Ground-state bootstrap of two planar rotors with nematic coupling

The angles φⱼ have period 2π, and nⱼ = −i ∂/∂φⱼ has no cut-off. H = n₁² + 2n₂² + V, with
  V = −6 cos φ₂ + 3 cos(φ₁ − φ₂) − cos 2φ₂ − 6 cos(2φ₁ − 2φ₂).
Bound the ground energy E₀ on both sides.

Bounds, including derived ones, are rounded outwards (lower ones down, upper ones up). Gaps and growth factors come from the printed numbers.

The ground state is invariant under (φ₁, φ₂) → (−φ₁, −φ₂). For an angle θ, write i[H, θ] = 2κm with [θ, m] = i, and V′ = i[m, V]. The stationarity of m sin tθ is the recursion 2κt⟨m cos tθ m⟩ = ⟨V′ sin tθ⟩ − ½κt³⟨cos tθ⟩. For instance, at t = 1:
  θ = 2φ₁ − 2φ₂: κ = 12, m = (n₁ − 2n₂)/6, V′ = (−12 sin φ₂ − 9 sin(φ₁ − φ₂) − 4 sin 2φ₂ + 36 sin(2φ₁ − 2φ₂))/6
    ⟨m cos θ m⟩ = (36 + 4⟨cos 2φ₁⟩ − 9⟨cos(φ₁ − φ₂)⟩ + 12⟨cos(2φ₁ − φ₂)⟩ − 72⟨cos(2φ₁ − 2φ₂)⟩ − 12⟨cos(2φ₁ − 3φ₂)⟩ + 9⟨cos(3φ₁ − 3φ₂)⟩ − 4⟨cos(2φ₁ − 4φ₂)⟩ − 36⟨cos(4φ₁ − 4φ₂)⟩)/288
  θ = φ₁ − φ₂: κ = 3, m = (n₁ − 2n₂)/3, V′ = (−12 sin φ₂ − 9 sin(φ₁ − φ₂) − 4 sin 2φ₂ + 36 sin(2φ₁ − 2φ₂))/3
    ⟨m cos θ m⟩ = (−9 + 12⟨cos φ₁⟩ + 4⟨cos(φ₁ + φ₂)⟩ + 27⟨cos(φ₁ − φ₂)⟩ − 12⟨cos(φ₁ − 2φ₂)⟩ + 9⟨cos(2φ₁ − 2φ₂)⟩ − 4⟨cos(φ₁ − 3φ₂)⟩ − 36⟨cos(3φ₁ − 3φ₂)⟩)/36

For a real periodic F, H is the local energy ε = (H exp F)/exp F plus a positive form in the operators ∂ⱼ − ∂ⱼF. Take
  F = 1.28 cos φ₂ − 1.01 cos(φ₁ − φ₂) − 0.09 cos 2φ₂ + 0.14 cos(2φ₁ − 2φ₂)
  ∂₁F = 1.01 sin(φ₁ − φ₂) − 0.28 sin(2φ₁ − 2φ₂)
  ∂₂F = −1.28 sin φ₂ − 1.01 sin(φ₁ − φ₂) + 0.18 sin 2φ₂ + 0.28 sin(2φ₁ − 2φ₂)
  ε = −3.31855 + 2.5856 cos φ₁ − 2.9792 cos φ₂ + 0.1008 cos 2φ₁ − 0.3636 cos(φ₁ + φ₂) + 0.8184 cos(φ₁ − φ₂) − 0.0816 cos 2φ₂ − 0.7168 cos(2φ₁ − φ₂) − 2.5856 cos(φ₁ − 2φ₂) − 0.4608 cos 3φ₂ − 2.78985 cos(2φ₁ − 2φ₂) + 0.3636 cos(φ₁ − 3φ₂) + 0.0324 cos 4φ₂ + 0.7168 cos(2φ₁ − 3φ₂) − 0.8484 cos(3φ₁ − 3φ₂) − 0.1008 cos(2φ₁ − 4φ₂) + 0.1176 cos(4φ₁ − 4φ₂)
A sum of squares proves ε ≥ −9.7, so E₀ ≥ −9.7. With more harmonics,
  F = −1.03 cos φ₁ + 1.36 cos φ₂ − 0.8 cos(φ₁ − φ₂) − 0.02 cos 2φ₂ + 0.05 cos(φ₁ − 2φ₂) + 0.17 cos(2φ₁ − 2φ₂)
  ε = −3.5263 + 1.069 cos φ₁ − 3.7952 cos φ₂ + 0.55765 cos 2φ₁ − 0.064 cos(φ₁ + φ₂) + 1.144 cos(φ₁ − φ₂) + 0.7411 cos 2φ₂ − 0.1008 cos(2φ₁ − φ₂) − 1.3758 cos(φ₁ − 2φ₂) − 0.1088 cos 3φ₂ − 3.0515 cos(2φ₁ − 2φ₂) + 0.336 cos(φ₁ − 3φ₂) + 0.0016 cos 4φ₂ − 0.3502 cos(3φ₁ − 2φ₂) + 0.7248 cos(2φ₁ − 3φ₂) − 0.008 cos(φ₁ − 4φ₂) − 0.816 cos(3φ₁ − 3φ₂) − 0.01595 cos(2φ₁ − 4φ₂) + 0.085 cos(3φ₁ − 4φ₂) + 0.1734 cos(4φ₁ − 4φ₂)
Now ε ≥ −8.75, so E₀ ≥ −8.75.

At level L, an operator O combines products of up to L of V's exponentials, and of up to L − 1 with one nⱼ. Every state has ⟨O†O⟩ ≥ 0, and the ground state is stationary and has ⟨O†[H, O]⟩ ≥ 0 too. The least and greatest ⟨H⟩ that they allow bound E₀, by exactly checked semidefinite duals. The gap is from the lower bound to the best trial energy, relative to the zero-point energy, E₀ − min V ≈ 7.70.

L | operators | lower, from ⟨O†O⟩ alone | lower | upper | gap | seconds
1 | 11 | −8.72 | −8.57 | none | 0.035 | 0.06
2 | 51 | −8.29764 | −8.29742 | −1.78 | 4.5×10⁻⁵ | 1

Trial states give E₀ ≤ −7.53 (a product state) and E₀ ≤ −8.29707 (all |nⱼ| ≤ 15). With constraints left out at level 2:

restriction | lower | distance from the best trial energy grows by
no exponential multiplies an nⱼ | −8.3029 | ×17
only multiples of one term's angle | −8.2991 | ×5.8
no product of two exponentials | −8.2999 | ×8.1
no new operator uses φ₁ − φ₂ | −8.318 | ×60
no new operator uses φ₂ | −8.3000 | ×8.4

The constraints bound other means too. The last two columns are uncertified.

mean of | certified at level 2, with ⟨H⟩ ≤ the trial energy | an optimum of ⟨O†O⟩ ≥ 0 at level 1 | product state
cos(2φ₁ − 2φ₂) | [0.55937, 0.55976] | 0.62 | 0.43
cos(φ₁ − φ₂) | [−0.86011, −0.85922] | −0.70 | −0.81
cos 2φ₂ | [0.54962, 0.54994] | 0.53 | 0.65
cos φ₂ | [0.85929, 0.85958] | 0.85 | 0.90
n₁² | [1.1125, 1.1165] | 0.89 | 1.25
n₁n₂ | [−0.5660, −0.5646] | −0.40 | 0 within 10⁻⁴
n₂² | [1.1151, 1.1165] | 0.95 | 1.13

O = −sin φ₂ + 0.7 sin(φ₁ − φ₂) + 0.2 sin 2φ₂ + 0.1 sin(2φ₁ − 2φ₂) has zero mean, ⟨O[H, O]⟩ ≤ 0.304 and ⟨O²⟩ ≥ 0.102, so E₁ − E₀ ≤ 2.981 (diagonalization gives 2.773). Second-order perturbation theory gives −12.06, which is provably too low. The harmonic approximation min V + ½Σω, with min V ≈ −16 and ω ≈ 3.37, 13.81, gives −7.41, which is provably too high.